Bounds on the strength of the ³B₁g → ³B₂u line of triplet CN₂

CN₂ is linear, in the order N–C–N along z. It has N–C = 1.23 Å. Ĥ is the Coulomb Hamiltonian of 8 electrons (12 more are frozen) in 9 orbitals: 3σu² 1πu⁴ 1πg² of Hartree–Fock (ROHF) in cc-pVDZ, and the 4 virtual combinations closest to the STO-3G space. Its rounded integrals define a finite-basis problem, not the continuum one. Energies are in mEh, with totals counted from E(ROHF) = −146.659 Eh. The spin-averaged Fock levels are 3σu −621 (92% on N), 1πu −571 (52% on N), 1πg −246 (100% on N), 2πu 320 (52% on C), 5σg 548 (54% on C) and 4σu 1244. Percentages are uncertified weights of orbitals on sets of like atoms and, below, of vectors in excitations i → a of the ROHF determinant (only the largest are listed). The active orbitals are then relaxed to minimize the mean energy of the two states below (CASSCF), and keep their names.

ψ₀ is the lowest of 950 ³B₁g states and ψ₁ the lowest of 952 ³B₂u states (in D₂h), ω above it. In the full point group, either may be one component of a degenerate level. Bound T = |⟨ψ₁|Σx|ψ₀⟩|, with the sum over electrons, in bohr, and this component's oscillator strength f = ⅔ωT² (ω in Eh), given sharp floors under the next level of each symmetry. The trial pairs φ₀, φ₁ start from the determinant with ROHF's occupations and its best combination of single excitations (rank 0/1), and are improved by configuration interaction up to the given excitation ranks. Bounds are rounded outwards. Widths are taken from the printed bounds; other table entries, intermediate steps and diagnostics use unrounded values.

As an exception, the bounds on f come from the printed ones on T and ω. The sines s₀ and s₁ and the margin e are rounded up, and the percentage after “at least” down.

ψ₁ is 90% 3σu → 1πg and 5.1% 3σu 1πu → 1πg 2πu. The second levels, rounded down and proved by untimed Cholesky factorizations, are β = 188 for ³B₁g (49% 1πu² → 1πg²) and 482 for ³B₂u (95% 3σu 1πu → 1πg 2πu). Filling the highest eigenvalues of x in these orbitals, 0.54, 0.53, 0, 0 and 0, with 8 electrons gives ‖Σx‖ ≤ 2.2.

A trial state with mean energy E and spread σ is within an angle tan θ ≤ σ/(β − E) of its target; call the resulting sines s₀ and s₁. Let t = |⟨φ₁|Σx|φ₀⟩|, and let Δ_j = √(‖Σx φ_j‖² − t²) be the size of whatever else the operator makes of φ_j. Splitting each ψ along and across its φ, Cauchy–Schwarz puts T within e = s₁Δ₀ + s₀Δ₁ + s₀s₁‖Σx‖ of t cos θ₀ cos θ₁.

At rank 3/4, tan θ₀ ≤ 93.33/(188 + 149.6) and tan θ₁ ≤ 46.04/(482 − 69.3), so s₀ = 0.267 and s₁ = 0.111. There t = 0.3505, Δ₀ = 0.513 (55% 1πg → 4σu and 25% 1πu → 5σg) and Δ₁ = 0.636 (73% 3σu → 4σu and 13% 3σu 1πu → 1πg 5σg). So e = 0.111×0.513 + 0.267×0.636 + 0.267×0.111×2.2 ≈ 0.292, and T lies between 0.9579×0.3505 − e and 0.3505 + e, in [0.04, 0.65]. Temple's corrections σ²/(β − E) are 25.8 and 5.14, which put ω in [213, 245] about E₁ − E₀ = 218.9.
trial pair | dimensions | ms | t | Δ₀ | Δ₁ | s₀ | s₁ | T | ω | f
rank 0/1 | 1/5 | 0.2 | 0.3642 | 0.473 | 0.620 | 0.933 | 0.827 | [0, 3.1] | [−425, 1425] | ≤ 9.2
rank 2/3 | 73/314 | 4 | 0.3516 | 0.507 | 0.635 | 0.421 | 0.200 | [0, 0.91] | [197, 285] | [0, 0.16]
rank 3/4 | 311/666 | 25 | 0.3505 | 0.513 | 0.636 | 0.267 | 0.111 | [0.04, 0.65] | [213, 245] | [0, 0.070]
rank 4/5 | 666/891 | 82 | 0.3504 | 0.515 | 0.636 | 0.0575 | 0.00960 | [0.307, 0.394] | [220.9, 222.2] | [0.0138, 0.0230]
rank 5/6 | 891/948 | 120 | 0.3504 | 0.515 | 0.636 | 0.0233 | 0.000613 | [0.335, 0.366] | [221.08, 221.27] | [0.0165, 0.0198]
rank 6/7 | 946/952 | 130 | 0.3504 | 0.515 | 0.636 | 0.000387 | <10⁻⁷ | [0.35019, 0.35069] | [221.099, 221.100] | [0.018076, 0.018128]

At rank 5/6, 98% of e comes from the lower state's angle alone; the upper state is 413 below its β, and the lower one 341. At rank 6/7, where one trial state is all but exact, T's interval, of first order in the errors, is 0.14% of its middle wide, while ω's, of second order, is 0.00045%. This space has no diffuse or outer correlating orbitals, so the real line can lie far from the model's. The starting pair gives f = 0.0170, at least 5.9% too low.

Varying N–C, with new orbitals, rank 6/7 gives:
N–C | upper state | s₀ | s₁ | T | ω
1.10 Å | 93% 3σu → 1πg | 0.000127 | <10⁻⁷ | [0.39836, 0.39855] | [221.194, 221.195]
1.23 Å | 90% 3σu → 1πg | 0.000387 | <10⁻⁷ | [0.35019, 0.35069] | [221.099, 221.100]
1.40 Å | 85% 3σu → 1πg | 0.00142 | <10⁻⁷ | [0.2735, 0.2751] | [216.209, 216.210]
1.50 Å | 81% 3σu → 1πg | 0.00269 | <10⁻⁷ | [0.2263, 0.2291] | [208.658, 208.660]

So T falls at each step from 1.10 Å to 1.50 Å. The energy ω falls at each step from 1.10 Å to 1.50 Å.